The saturation field of a Heisenberg magnet on an infinite ladder with crossed diagonals

Site i has spin sᵢ and spin vector Sᵢ (ħ = 1). H is the sum of h over all shifts of the site numbers by multiples of 2. When −BΣᵢ Sᵢᶻ is added, the fully polarized state is a ground state exactly when B ≥ B*. Enclose B* for
  (a) h = S₁·S₂ + S₁·S₃ + S₁·S₄ + S₂·S₃ + S₂·S₄, with all spins 1/2
  (b) h = 2S₁·S₂ + S₁·S₃ + S₁·S₄ + S₂·S₃ + S₂·S₄, with all spins 1/2
  (c) h = S₁·S₂ + 2S₁·S₃ + S₁·S₄ + S₂·S₃ + 2S₂·S₄, with all spins 1
  (d) h = 3S₁·S₂ + S₁·S₃ + 3S₁·S₄ + 3S₂·S₃ + S₂·S₄, with all spins 3/2

(a) Put nᵢ = sᵢ − Sᵢᶻ ≥ 0 and let J be the couplings. Counted from the polarized state, the energy is Σ Jnᵢnⱼ + Σ (B − Σⱼ Jsⱼ)nᵢ plus the transverse exchange. With |A|² = A†A, that exchange is the cross part of W/2, where
  W = (1/2)|S₁⁺ + S₃⁺|² + (1/2)|S₁⁺ + S₄⁺|² + (1/2)|S₂⁺ + S₃⁺|² + (1/2)|S₂⁺ + S₄⁺|² + (1/2)|S₁⁺ + S₂⁺ + S₃⁺ + S₄⁺|² + translates.
The rest of W is Σ κᵢSᵢ⁻Sᵢ⁺, and Sᵢ⁻Sᵢ⁺ = nᵢ(2sᵢ + 1 − nᵢ) ≤ 2sᵢnᵢ. Both W and Σ Jnᵢnⱼ are nonnegative and can be dropped. So no number of flips lowers the energy once B ≥ Σⱼ Jsⱼ + κᵢsᵢ at every site:
site | Σⱼ Jsⱼ | κᵢ | field
1 | 5/2 | 1/2 + 1/2 + 1/2 + 1/2 + 1/2 + 1/2 = 3 | 4
2 | 5/2 | 1/2 + 1/2 + 1/2 + 1/2 + 1/2 + 1/2 = 3 | 4
So B* ≤ 4.

One magnon, made by Σ uᵢSᵢ⁻, lowers the energy if B < Σ Jsᵢsⱼ(uᵢ − uⱼ)²/Σ sᵢuᵢ². With u = (1, 1), changing sign from cell to cell,
  B* ≥ [2²]/[1²] = 4. The bounds meet, so B* = 4.

(b) Now
  W = |S₁⁺ + S₂⁺ + S₃⁺ + S₄⁺|² + translates.
It is enough that B reach these fields:
site | Σⱼ Jsⱼ | κᵢ | field
1 | 3 | 1 + 1 = 2 | 4
2 | 3 | 1 + 1 = 2 | 4
So B* ≤ 4.

With u = (1, −1) in every cell,
  B* ≥ [2²]/[1²] = 4. The bounds meet, so B* = 4.

(c) Now
  W = (3/2)|S₁⁺ + S₃⁺|² + (1/2)|S₁⁺ + S₄⁺|² + (1/2)|S₂⁺ + S₃⁺|² + (3/2)|S₂⁺ + S₄⁺|² + (1/2)|S₁⁺ + S₂⁺ + S₃⁺ + S₄⁺|² + translates.
It is enough that B reach these fields:
site | Σⱼ Jsⱼ | κᵢ | field
1 | 7 | 3/2 + 3/2 + 1/2 + 1/2 + 1/2 + 1/2 = 5 | 12
2 | 7 | 1/2 + 1/2 + 3/2 + 3/2 + 1/2 + 1/2 = 5 | 12
So B* ≤ 12.

With u = (1, 1), changing sign from cell to cell,
  B* ≥ [6·2²]/[2·1²] = 12. The bounds meet, so B* = 12.

(d) Now
  W = |S₁⁺ + S₂⁺|² + 2|S₁⁺ + S₄⁺|² + 2|S₂⁺ + S₃⁺|² + |S₁⁺ + S₂⁺ + S₃⁺ + S₄⁺|² + translates.
It is enough that B reach these fields:
site | Σⱼ Jsⱼ | κᵢ | field
1 | 33/2 | 1 + 2 + 2 + 1 + 1 = 7 | 27
2 | 33/2 | 1 + 2 + 2 + 1 + 1 = 7 | 27
So B* ≤ 27.

With u = (1, −1) in every cell,
  B* ≥ [(81/4)·2²]/[3·1²] = 27. The bounds meet, so B* = 27.